Three electrons on a ring with a barrier

Three electrons (ħ = m = 1) move in the continuum on a ring of circumference 6, with −3 ≤ x ≤ 3, in the potential v(x) = 0.2χ[−0.5, 0.5], where χ is 1 on its interval and 0 elsewhere. They have the softened Coulomb repulsion w(r) = 1/√(r² + 1) along the chord r = (6/π)|sin(πΔx/6)|. E is the lowest doublet without flux. What does a flux Φ of half a quantum do?

Bounds, including those on w and one-electron levels, are rounded outwards (lower ones down, upper ones up). Tabulated gaps come from the printed numbers.

The lowest one-electron levels are:
Φ | orbital | free wavenumber | energy to first order in v | certified at least
0 | 1 | 0 | 0 + 0.033 | 0.029
0 | 2, 3 | ±(1/3)π | 0.548 + 0.033 ± 0.028 | 0.553, 0.610
0 | 4, 5 | ±(2/3)π | 2.193 + 0.033 ± 0.014 | 2.212, 2.242
½ | 1, 2 | ±(1/6)π | 0.137 + 0.033 ± 0.032 | 0.138, 0.198
½ | 3, 4 | ±(1/2)π | 1.234 + 0.033 ± 0.021 | 1.245, 1.290
Dropping w gives E ≥ 2 × 0.029 + 0.553 = 0.611, and w ≥ w(6/π) ≥ 0.463 for each of three pairs raises that to 2.000.

A preliminary trial state gives E ≤ 2.44. Bazley's inequality w ≥ P[P(w + c)⁻¹P]⁻¹P − c holds for any projection P and shift c > 0. If P keeps the orbital products with energy under the cutoff 2.44 + 3c, all others stay at or above 2.44, and a finite matrix gives the bound. Projected singly, the pairs in the orbitals (1,1,2), even or odd under exchange, would trade means for harmonic means:
pair | number | ⟨w⟩ | 1/⟨1/(w + 0.1)⟩ − 0.1
(1,1) even | 1 | 0.660 | 0.621
(1,2) odd | 1.5 | 0.658 − 0.125 ≈ 0.533 | 0.523
(1,2) even | 0.5 | 0.658 + 0.125 ≈ 0.783 | 0.750
First order is about 0.611 + 0.660 + 1.5 × 0.533 + 0.5 × 0.783 ≈ 2.462. The cutoff 2.74 keeps ten doublets and gives 2.415. The best trial state's main configurations in the first eight orbitals have these uncertified weights.
orbitals | energy | in that matrix's lowest state | in the best trial state
(1,1,2) | 2 × 0.029 + 0.553 = 0.611 | 0.9898 | 0.9858
(2,3,3) | 0.553 + 2 × 0.610 = 1.773 | 0.0084 | 0.0083
(1,2,5) | 0.029 + 0.553 + 2.242 = 2.824 | left out | 0.0019
(1,3,4) | 0.029 + 0.610 + 2.212 = 2.851 | left out | 0.0019
(1,2,3) | 0.029 + 0.553 + 0.610 = 1.192 | 0.0017 | 0.0018
all others | – | 0.0001 | 0.0003

Rayleigh–Ritz gives upper bounds, and gaps are relative to w's effect, 1.83.
c | cutoff | states | lower | upper | gap | time
0.1 | 2.74 | 10 | 2.415 | 2.450 | 1.9% | 40 ms
1 | 5.44 | 40 | 2.43900 | 2.43990 | 0.049% | 40 ms
3 | 11.44 | 128 | 2.439629 | 2.439667 | 0.0021% | 60 ms
7 | 23.44 | 394 | 2.4396555 | 2.4396570 | 8.2×10⁻⁵% | 0.15 s
So 2.4396555 ≤ E ≤ 2.4396570. Even without w, the enclosures of the orbital energies would leave a gap of 1.0×10⁻⁶. The trial state has ⟨Σw⟩ ≈ 1.81 and largest natural occupations 1.979, 0.998, 0.019, 0.002.

The same method encloses the other states.
state | bound without w | main orbitals and weight | lower | upper | minus E
lowest quartet at Φ = 0 | 1.192 | (1,2,3), over 99% | 2.8811096 | 2.8811120 | [0.4414526, 0.4414565]
lowest doublet at Φ = ½ | 0.474 | (1,1,2), 99% | 2.3066822 | 2.3066837 | [−0.1329748, −0.1329718]
lowest quartet at Φ = ½ | 1.581 | (1,2,3), over 99% | 3.2687642 | 3.2687665 | [0.8291072, 0.8291110]
The flux lowers the ground state by between 0.1329718 and 0.1329748. The ground state is a doublet at both fluxes.

Other repulsions give:
w | ground state at Φ = 0 | at Φ = ½ | shift
0.1/√(r² + 1) | doublet [0.79688, 0.79689] | doublet [0.66046, 0.66047] | [−0.13643, −0.13641]
0.25/√(r² + 1) | doublet [1.07310, 1.07311] | doublet [0.93738, 0.93740] | [−0.13573, −0.13570]
0.5/√(r² + 1) | doublet [1.53120, 1.53121] | doublet [1.39654, 1.39655] | [−0.13467, −0.13465]
1.5/√(r² + 1) | doublet [3.33903, 3.33904] | doublet [3.20725, 3.20726] | [−0.13179, −0.13177]